Free energy of a spin-1/2 Heisenberg cluster of seven sites

Quantum spins a, b, c, d, e, f, g of size 1/2 have H = ΣJ S·S′ = a·b + a·e + a·f + c·d + d·e + d·g + 3 (a·d + b·c + c·f). With ħ and Boltzmann's constant 1, bound F = −T ln Z at T = 1.

Bounds are rounded outwards (lower ones down, upper ones up), and the gaps between them come from the printed numbers.

There are 2⁷ = 128 states. With X = S(S + 1) = 3/4, the means mₙ of Hⁿ over them are m₁ = 0, m₂ = ΣJ²XX′/3 = (6×(3/4)² + 3×9×(3/4)²)/3 = 99/16 and, with one triangle, ade, m₃ = (2/3)ΣΠ(JX) − ΣJ³XX′/6 = (2/3)(81/64) − (783/16)/6 = −117/16. Exact integer traces give the next ones as 25221/256, −38805/128, 9695751/4096, −43177743/4096.

Adding angular momenta, a·(b + e + f) ≥ −5/4, 3 a·d ≥ −9/4, 3 c·(b + f) ≥ −3 and d·(c + e + g) ≥ −5/4, so H ≥ −31/4. Parallel spins give the ceiling 15/4.

Z/128 is the mean over the spectrum of φ(x) = exp(−x), whose derivatives alternate in sign. A Gauss, Radau or Lobatto rule replaces the spectrum by a few weighted nodes with the same first K moments. It fixes none, one or both of those two ends as nodes, and the others are the roots of an orthogonal polynomial. By Hermite's remainder it overestimates Z if it has a node at −31/4, and otherwise underestimates it.
K = 2: Radau gives (99/1060) φ(−31/4) + (961/1060) φ(99/124) ≈ 216.83 + 0.41, so F ≥ −10.234.
   Radau gives (25/36) φ(−33/20) + (11/36) φ(15/4) ≈ 3.616 + 0.007, so F ≤ −6.139.
K = 3: Lobatto gives 0.041425 φ(−31/4) + 0.7255 φ(−93/122) + 0.2331 φ(15/4) ≈ 96.17 + 1.55 + 0.01, so F ≥ −9.435.
   Gauss, from the roots of 176x² + 208x − 1089, gives 0.38444 φ(−3.1476) + 0.6156 φ(1.966) ≈ 8.950 + 0.086, so F ≤ −7.053.
K = 4: Radau, from the roots of 188880x² − 49736x − 950769, gives 0.02022 φ(−31/4) + 0.4837 φ(−2.116) + 0.4961 φ(2.379) ≈ 46.94 + 4.01 + 0.05, so F ≥ −8.784.
   Radau, from the roots of 17328x² + 64504x − 34575, gives 0.214583 φ(−4.19785) + 0.6243 φ(0.4753) + 0.1611 φ(15/4) ≈ 14.279 + 0.388 + 0.004, so F ≤ −7.537.
K = 5: Lobatto, from the roots of x² + 2.2533x − 3.1153, gives 0.010771 φ(−31/4) + 0.29923 φ(−3.2206) + 0.5535 φ(0.9673) + 0.1365 φ(15/4) ≈ 25.01 + 7.49 + 0.21 + 0.003, so F ≥ −8.340.
   Gauss, from the roots of x³ + 2.7424x² − 12.681x − 9.6560, gives 0.12815 φ(−4.9207) + 0.5258 φ(−0.6853) + 0.3460 φ(2.864) ≈ 17.57 + 1.04 + 0.02, so F ≤ −7.776.
K = 6: Radau, from the roots of x³ + 1.28393x² − 12.2973x − 2.31455, gives 0.005697 φ(−31/4) + 0.18298 φ(−4.1275) + 0.5158 φ(−0.1852) + 0.2955 φ(3.029) ≈ 13.23 + 11.35 + 0.62 + 0.01, so F ≥ −8.080.
   Radau, from the roots of x³ + 5.2405x² − 3.3822x − 14.640, gives 0.08652 φ(−5.362) + 0.3983 φ(−1.593) + 0.4095 φ(1.714) + 0.1057 φ(15/4) ≈ 18.44 + 1.96 + 0.07 + 0.002, so F ≤ −7.871.

Twenty traces took <0.01 s. Gaps are relative to −T ln 128 − F, which is 3.05 at the last row's midpoint, and K = 11 is skipped.
K | F ≥ | F ≤ | gap
6 | −8.080 | −7.871 | 6.9%
7 | −7.943 | −7.892 | 1.7%
8 | −7.909 | −7.897 | 0.39%
9 | −7.9008 | −7.8988 | 0.066%
10 | −7.89947 | −7.89909 | 0.012%
12 | −7.899189 | −7.899173 | 0.00052%
13 | −7.8991786 | −7.8991761 | 8.2×10⁻⁵%
For the lower bound at K = 6, the bond-by-bond floor −45/4 gives −8.635, and the floor −5.90 from a certified diagonalization gives −7.930.

The susceptibility has χT = tr M²e^(−H/T)/Z, with M = ΣSᶻ. The same rules bound that trace, on the spectrum weighted by M², and it is divided by the opposite bound on Z. The mean of M² over all states is ΣX/3 = 7/4, that of M²H is (2/9)ΣJXX′ = 15/8, and higher powers of H give 745/64, 2151/128, 153003/1024, 139215/2048. With K = 12:
T | F ≥ | F ≤ | χT ≥ | χT ≤
4 | −20.243 | −20.242 | 1.319 | 1.320
2 | −11.403 | −11.402 | 1.008 | 1.009
1 | −7.900 | −7.899 | 0.738 | 0.739
1/2 | −6.692 | −6.688 | 0.621 | 0.630
1/4 | −6.40 | −6.18 | 0.21 | 1.23